Entropy of multiple bonds with restricted valence on the square lattice

Each edge of the infinite square lattice has a bond order from 0 to 2, and the four orders at a vertex must sum to 1, 2, 3, 4 or 5. All such assignments have weight 1. Bound κ = lim Z^(1/N), where Z sums these weights on a rectangle of N vertices, with the outgoing edges free. The entropy per vertex is ln κ.

Bounds are rounded outwards (lower ones down, upper ones up). Gaps and percentages come from the printed numbers.

Let λₙ and μₙ be the growth factors of Z per row on an open strip and on a cylinder, with rows of n vertices. Building Z column by column instead uses a matrix S that is symmetric, because the weights are mirror symmetric. Rayleigh's principle for S, with half of a strip as trial vector, gives κ^(n−m) ≥ λₙ/λₘ for even m < n, and tr Sⁿ gives κⁿ ≤ μₙ for even n (Calkin–Wilf).

Each growth factor is the top eigenvalue of a transfer matrix T, in which a row stands for the n edges that lead to the next. Rows equivalent under spatial symmetry form one class. Entry (i, j) sums the weights of all rows of class j that can follow one of class i. Rows that are forbidden, or that nothing can follow, are left out.

With no vertices a row is one free edge, so λ₀ = 3.
Strip of 1, on 0, 1, 2: T = [8 9 8; 9 8 6; 8 6 3] has the characteristic factor x³ − 19x² − 69x − 13, so λ₁ ≈ 22.143.
Strip of 2, on 00, 01, 02, 11, 12, 22: T = [22 48 42 27 48 22; 24 48 39 24 40 17; 21 39 29 18 26 9; 27 48 36 22 34 14; 24 40 26 17 23 8; 22 34 18 14 16 5] maps (16, 15, 11, 14, 11, 9) to (2638, 2462, 1859, 2356, 1833, 1477), so 1477/9 ≤ λ₂ ≤ 1859/11. Numerically, λ₂ ≈ 166.05.
Cylinder of 2, joined both ways round, on 00, 01, 02, 11, 12, 22: T = [8 16 14 9 16 8; 8 16 13 8 14 6; 7 13 10 6 9 3; 9 16 12 8 12 6; 8 14 9 6 9 3; 8 12 6 6 6 3] maps (10, 9, 7, 9, 7, 6) to (563, 521, 392, 510, 404, 344), so 392/7 ≤ μ₂ ≤ 521/9. Numerically, μ₂ ≈ 57.064.
Strip of 3, on 000, 001, 002, 010, 011, 012, 020, 021, 022, 101, 102, 111, 112, 121, 122, 202, 212, 222: T = [60 132 116 64 144 128 55 126 116 72 126 81 144 72 132 55 64 60; 66 130 105 72 145 120 63 130 111 63 100 72 118 66 111 39 48 46; 58 105 75 64 120 88 58 111 84 45 60 54 75 51 73 18 24 24; 64 144 128 55 126 116 37 90 86 81 144 72 132 54 102 64 60 48; 72 145 120 63 130 111 45 97 87 72 118 66 111 51 90 48 46 39; 64 120 88 58 111 84 43 87 69 54 75 51 73 42 63 24 24 22; 55 126 116 37 90 86 16 42 42 72 132 54 102 27 54 60 48 27; 63 130 111 45 97 87 21 48 46 66 111 51 90 27 51 46 39 24; 58 111 84 43 87 69 21 46 39 51 73 42 63 24 39 24 22 15; 72 126 90 81 144 108 72 132 102 55 78 64 96 60 92 27 36 35; 63 100 60 72 118 75 66 111 73 39 45 48 60 46 59 12 18 18; 81 144 108 72 132 102 54 102 84 64 96 60 92 48 78 36 35 31; 72 118 75 66 111 73 51 90 63 48 60 46 59 39 53 18 18 17; 72 132 102 54 102 84 27 54 48 60 92 48 78 27 48 35 31 21; 66 111 73 51 90 63 27 51 39 46 59 39 53 24 36 18 17 13; 55 78 36 64 96 48 60 92 48 27 24 36 36 35 36 5 9 9; 64 96 48 60 92 48 48 78 44 36 36 35 36 31 34 9 9 9; 60 92 48 48 78 44 27 48 30 35 36 31 34 21 26 9 9 8] maps (33, 31, 23, 31, 29, 23, 23, 23, 18, 29, 22, 28, 22, 22, 18, 16, 17, 14) to (41159, 38430, 29036, 38193, 36551, 28445, 28682, 28297, 22818, 35776, 26932, 34864, 27022, 27768, 22259, 20181, 20839, 17725), so 26932/22 ≤ λ₃ ≤ 22818/18. Numerically, λ₃ ≈ 1243.6.
Cylinder of 3, on 000, 001, 002, 011, 012, 022, 111, 112, 122, 222: T = [20 66 57 72 126 57 27 72 66 20; 22 67 55 69 116 50 24 62 54 16; 19 55 44 54 86 34 18 43 34 9; 24 69 54 67 108 45 22 54 46 13; 21 58 43 54 81 31 17 39 30 8; 19 50 34 45 62 21 14 29 21 5; 27 72 54 66 102 42 20 48 39 11; 24 62 43 54 78 29 16 35 27 7; 22 54 34 46 60 21 13 27 19 5; 20 48 27 39 48 15 11 21 15 4] maps (22, 20, 15, 19, 15, 12, 19, 15, 12, 10) to (9142, 8494, 6387, 8061, 6228, 4968, 7810, 6180, 5030, 4190), so 7810/19 ≤ μ₃ ≤ 6387/15. Numerically, μ₃ ≈ 419.16.

Each eigenvalue lies between a Rayleigh quotient and the largest ratio (Tv)ᵢ/vᵢ of a positive vector (Collatz–Wielandt), and what follows uses those enclosures unrounded, or the exact values. The table takes the best m, and gives the least gap so far in ln κ over the entropy, Δ ≈ 2.01 per vertex.
n | m | κ ≥ | κ ≤ | gap/Δ | time
1 | 0 | 7.3808 | – | – | <0.01 s
2 | 0 | 7.4398 | 7.5541 | 0.76% | <0.01 s
3 | 2 | 7.4888 | – | 0.43% | <0.01 s
4 | 2 | 7.4893 | 7.4904 | 0.0073% | <0.01 s
5 | 4 | 7.48975 | – | 0.0043% | <0.01 s
6 | 4 | 7.489761 | 7.489775 | 9.3×10⁻⁵% | 0.02 s
7 | 6 | 7.4897656 | – | 6.2×10⁻⁵% | 0.02 s
8 | 6 | 7.48976574 | 7.48976594 | 1.3×10⁻⁶% | 0.2 s
9 | 8 | 7.48976578 | – | 1.1×10⁻⁶% | 0.2 s
10 | 8 | 7.4897657829 | 7.4897657864 | 2.3×10⁻⁸% | 2 s

Parity matters here: λ₂/λ₁ = 7.4993 exceeds κ and μ₃^(1/3) = 7.4839 is below κ. In ln κ, the row n = 4 lies 0.0031% of Δ below the best lower bound and 0.0042% above the best upper one, whereas the naive λ₄^(1/4) = 9.824 lies 13% above the upper.

Altogether 2.01353752639 ≤ ln κ ≤ 2.01353752687. Averaging each vertex weight independently, like Pauling, gives κ ≈ 9 × 65/81 = 7.2222, whose logarithm lies 1.8% of Δ below the lower bound.